Extended Bose–Hubbard model on the simple cubic lattice at fixed chemical potential: moment bootstrap

Each site of the infinite simple cubic lattice holds any number of bosons, n = b†b. A site has 6 neighbours.
H = −Σ_⟨ij⟩ (b_i†b_j + h.c.) + (1/3) Σ_⟨ij⟩ n_i n_j + 4 Σ n_i(n_i − 1) − 4 Σ n_i.
Bound e, the lowest energy per site over all particle numbers.

Bounds and proved ranges are rounded outwards (lower ends down, upper ends up). Gaps come from the rounded bounds.

For a first lower bound, dropping (b_i − b_j)†(b_i − b_j) ≥ 0 and n_i n_j ≥ 0 from every bond leaves 4n(n − 1) − 10n on each site. For n = 0, 1, 2, … this convex function starts 0, −10, −12, −6, 8, so e ≥ −12.

Trial states give the upper bounds −6.417 from a mean-field product with ⟨n⟩ = 1.21 and |⟨b⟩| = 1.03; −6.457 from a product of clusters of 4 sites.

The bootstrap works with the moments of a large periodic lattice's ground state, which stays a ground state when averaged over the space group, complex conjugation and the global phase. Let 1 be a neighbour of site 0, and average over the choices. Then
e = −4⟨n⟩ + 4⟨b†²b²⟩ − 6⟨b₀†b₁⟩ + ⟨n₀n₁⟩.
Minimizing this under constraints that the ground state obeys gives a lower bound. For any operators O, the matrix ⟨O†O′⟩ is positive (positivity), and ⟨[H, O]⟩ = 0 (stationarity). As no O can lower the energy, the matrix G(O, O′) = ½⟨O†[H, O′] + O′†[H, O]⟩ is positive too (stability). For example,
G(b, b) = 4⟨n⟩ − 8⟨b†²b²⟩ + 6⟨b₀†b₁⟩ − 2⟨n₀n₁⟩
G(b†, b†) = −4 + 14⟨n⟩ + 8⟨b†²b²⟩ − 6⟨b₀†b₁⟩ + 2⟨n₀n₁⟩
G(n, n) = 6⟨b₀†b₁⟩
G(b², b²) = −16⟨b†³b³⟩ + 12⟨b₀†²b₀b₁⟩ − 4⟨b₀†²b₁†b₀²b₁⟩
G(b†b², b†b²) = −4⟨b†²b²⟩ − 20⟨b†³b³⟩ − 8⟨b†⁴b⁴⟩ + 12⟨b₀†²b₀b₁⟩ − 2⟨b₀†²b₁†b₀²b₁⟩ + 6⟨b₀†³b₀²b₁⟩ − 2⟨b₀†³b₁†b₀³b₁⟩
G(b†², b†²) = 104⟨n⟩ + 96⟨b†²b²⟩ + 16⟨b†³b³⟩ − 24⟨b₀†b₁⟩ + 16⟨n₀n₁⟩ − 12⟨b₀†²b₀b₁⟩ + 4⟨b₀†²b₁†b₀²b₁⟩
G(b, b†b²) = −4⟨b†²b²⟩ − 8⟨b†³b³⟩ + 6⟨b₀†²b₀b₁⟩ − 2⟨b₀†²b₁†b₀²b₁⟩

The first rung is positivity for the operators 1, b₀², b₀³, and b, b† and n on site 0 and its 6 neighbours. Later rungs add stationarity and stability, which grow with the moments in use, and these groups of operators with their adjoints (not counting any that the first rung has):
hops (12 operators): b_i†b_j, n_j on bonds at site 0
far (36 operators): b within two steps
cubics (62 operators): b_i, n_i b_i, n_i b_j, b_i†b_j² on the hops' bonds
pairs (25 operators): b_i², b_i b_j there
quartics (37 operators): b_i†²b_i², b_i†²b_i b_j, n_i n_j there
integers: ⟨O†(n₀ − m)(n₀ − m − 1)O′⟩ is positive, for m = 0…3 and O of degree 2 or less
Each dual certificate is checked in interval arithmetic. Its residual is controlled by a priori bounds ⟨b†ᵏbᵏ⟩ ≤ 2.3, 2.9, 2.9, 3.7, … for k = 1, 2, …, which follow from G(bᵏ, bᵏ) ≥ 0.

Each row keeps the earlier constraints. Where there was a choice, the first column shows the gap that each candidate would leave, and the best was taken. Gaps to −6.457 are relative to the size of the best trial state's hopping energy, which is 6.41.
gap if added | added | moments | largest matrix | e ≥ | gap | seconds (other candidates excluded)
– | first rung | 9 | 8 | −9.801 | 52% | 0.02
– | stationarity and stability | 23 | 8 | −9.801 | 52% | 0.02
hops 12%, far 52%, cubics 18%, pairs 52%, quartics 43%, integers 42% | hops | 77 | 20 | −7.212 | 12% | 0.05
far 12%, cubics 7.6%, pairs 9.0%, quartics 7.1%, integers 12% | quartics | 175 | 57 | −6.911 | 7.1% | 0.2
far 7.1%, cubics 6.2%, pairs 7.1%, integers 6.7% | cubics | 511 | 57 | −6.853 | 6.2% | 1
far 4.7%, pairs 6.2%, integers 6.2% | far | 774 | 57 | −6.756 | 4.7% | 4
pairs 4.7%, integers 4.6% | integers | 774 | 57 | −6.755 | 4.6% | 4
– | pairs | 774 | 57 | −6.751 | 4.6% | 4
The last rung has 43 stationarity equations. Its gap is 9.2% without stability, 7.2% without hops, 6.6% without cubics, 6.2% without far, 5.6% without quartics, 4.7% without integers and still 4.6% without pairs or without stationarity.

Some optimal moments of the first and last rungs follow. They are uncertified, and quantities at an optimum use their unrounded values. Extremizing a moment on the last rung, with the energy held below the best trial state's, proves a range for it. A dash marks a first-rung moment that isn't in e.
moment | first rung | last rung | proved range
⟨n⟩ | 1.40 | 1.23 | 1.14 to 1.31
⟨b†²b²⟩ | 0.56 | 0.83 | 0.65 to 0.97
⟨b₀†b₁⟩ | 1.40 | 1.10 | 0.95 to 1.15
⟨n₀n₁⟩ | 1.96 | 1.44 | 1.23 to 1.63
⟨b†³b³⟩ | – | 0.30 | 0.17 to 0.37
At the last optimum, G(b, b†b²)² ≤ G(b, b) G(b†b², b†b²) reads 1.47² ≤ 1.99 × 2.85. The density is strictly between 1 and 2, which excludes a Mott insulator of integer filling. In all, −6.751 ≤ e ≤ −6.457. Fitted to the last rung's moments, the operator A ≈ b₀ + 0.5n₀b₀ − 0.26 Σ_j b_j + 0.03n₀ Σ_j b_j − 0.023 Σ_j n_j b_j has ⟨A†A⟩ = 0.0024 before rounding, against 1.2 for its first term alone, so its square is a nearly tight constraint.

With stationarity, stability, hops, quartics and cubics added, at other chemical potentials:
coefficient of Σ n | e ≥ | trial state's e | ⟨n⟩
0 | −2.76 | −2.45 | 0.64 to 0.90
−2 | −4.60 | −4.23 | 0.86 to 1.12
−6 | −9.54 | −9.09 | 1.29 to 1.54
−8 | −12.63 | −12.16 | 1.50 to 1.75